Temple's bound with a proved gap for an 11-site piece of the triangular lattice in the Hubbard model

The sites, with one orbital each, lie on a triangular grid:

 1   2       3   4
   5   6   7   8   9
        10
          11

The 16 nearest-neighbour bonds are 1–2, 3–4, 5–6–7–8–9, 10–11, 1–5, 2–5, 2–6, 3–7, 3–8, 4–8, 4–9, 6–10 and 7–10. The Hamiltonian is H = −t Σ hᵢⱼ + U Σ nᵢ↑nᵢ↓, where hᵢⱼ = Σσ (c†ᵢσ cⱼσ + h.c.) hops along a bond. Here t = 1 and U = 2, so energies are in units of t.

With seven electrons and total spin 1/2, this finite lattice model has 29,040 multiplets, with energies E₀ ≤ E₁ ≤ …. We bound E₀ from both sides, using only products of the Hamiltonian with vectors.

Bounds are rounded outwards: lower ones (including Temple's ρ) down, and upper ones (the mean energies) up. Differences and percentages come from the printed numbers.

Temple's inequality says that a state with mean energy m and variance σ² gives E₀ ≥ m − σ²/(ρ − m), provided that m < ρ ≤ E₁. It follows from ⟨(H − E₀)(H − ρ)⟩ ≥ 0. A Ritz value for E₁ is an upper bound, so it can't serve as ρ. But the repulsion is positive, so no level Eⱼ falls as U grows, and at U = 0 all are known. The one-electron levels are −3.22147, −2.62298, −1.60395, −0.46615, 0, 0.56882, 1 (twice), 1.54705, 1.79867 and 2. Listing their occupations from the lowest up, the free doublets begin:

level | occupations | energy
E₀ | 2221 | −15.36295
E₁ | 22201 | −14.89680
E₂ | 222001 | −14.32798
E₃ | 2212 | −14.22515
E₄–E₅ | 2220001, 22200001 | −13.89680
E₆–E₇ | 22111 | −13.75900
E₈ | 222000001 | −13.34975
E₉ | 22102 | −13.29285
E₁₀ | 2122 | −13.20612
E₁₁–E₁₂ | 221101 | −13.19018
E₁₃ | 2220000001 | −13.09813
E₁₄ | 22200000001 | −12.89680
E₁₅–E₁₈ | 2211001, 22110001 | −12.75900

The free E₁ gives ρ = −14.897, but at U = 2 the best trial state has m = −13.586861, which is above it. So start from E₁₅ ≥ −12.759 and raise U in steps, with the start and the steps planned from the numerical low spectrum up to the final U. Eⱼ ≥ x means that at most j levels lie below x, so finding i of them in a window under x leaves at most j − i below the window, there and at all larger U. Residuals verify each value to 10⁻⁴ (2.8 s in all, without the planning).

U | known | eigenvalues found below that | conclusion
0.1 | E₁₅ ≥ −12.759 | −12.7811 | E₁₄ ≥ −12.782
0.25 | E₁₄ ≥ −12.782 | −12.8121, −12.9092, −12.9172, −12.9210, −13.0168, −13.0812 | E₈ ≥ −13.082
0.55 | E₈ ≥ −13.082 | −13.1326, −13.2016, −13.2732, −13.3058 | E₄ ≥ −13.306
0.9 | E₄ ≥ −13.306 | −13.3222, −13.3912 | E₂ ≥ −13.392
1.6 | E₂ ≥ −13.392 | −13.42393 | E₁ ≥ −13.425

So ρ = −13.425 is valid at U = 2, whereas such a chain from E₁₃ or E₁₄ is estimated to end near −13.66 or −13.50. The trial states are Lanczos vectors grown from the free ground doublet, which has Σ⟨nᵢ↑nᵢ↓⟩ = 0.0677 + 2×0.1015 + 0.0673 + 0.0942 + 0.0954 + 0.1422 + 0.0972 + 0.0723 + 0.1802 + 0.0603 = 1.0798, and so m ≈ −15.36295 + 2×1.0798. The tridiagonal matrix begins with −13.20, −5.92, −3.15, −1.99, −0.28 on its diagonal and 1.59, 2.74, 5.30, 5.74 beside it. Lehmann's bound is Temple's for the vector of the same Krylov space that makes it highest. Widths are shares of the 0.384 that m gains in all.

Lanczos steps | m ≥ E₀ | σ² | ρ − m | Temple | width | Lehmann | width
0 | −13.203 | 2.51 | −0.222 | no bound | – | no bound | –
1 | −13.5334 | 0.312 | 0.1084 | −16.42 | 752% | −16.19 | 692%
2 | −13.566 | 0.0962 | 0.141 | −14.25 | 178% | −14.09 | 136%
3 | −13.5772 | 0.0422 | 0.1522 | −13.86 | 74% | −13.76 | 48%
4 | −13.581 | 0.0247 | 0.156 | −13.74 | 41% | −13.663 | 21%
6 | −13.5855 | 0.00506 | 0.1605 | −13.618 | 8.5% | −13.603 | 4.6%
8 | −13.5863 | 0.00131 | 0.1613 | −13.5945 | 2.1% | −13.5903 | 1.0%
10 | −13.58657 | 0.000627 | 0.16157 | −13.5905 | 1.0% | −13.5880 | 0.37%
12 | −13.58672 | 0.000442 | 0.16172 | −13.5895 | 0.72% | −13.58738 | 0.17%
15 | −13.58684 | 0.000094 | 0.16184 | −13.58743 | 0.15% | −13.58704 | 0.052%
20 | −13.586861 | 0.0000038 | 0.161861 | −13.586885 | 0.0063% | −13.586871 | 0.0026%

Taking E₀ ≈ −13.586861, after three steps the upper bound is off by 0.0097 and Temple's by 0.27. The inequality allows the admixed states to sit at ρ, 0.162 above E₀, while their typical excitation energy σ²/(m − E₀) is 0.0422/0.0097 ≈ 4.4. The numerical E₁ ≈ −13.130 in place of ρ would narrow Temple's last bracket by a factor of 2.82. Temple's last bound is −13.586885, and Lehmann's best gives −13.586871 ≤ E₀ ≤ −13.586861. This doublet is nondegenerate, with the next at least 0.161861 higher.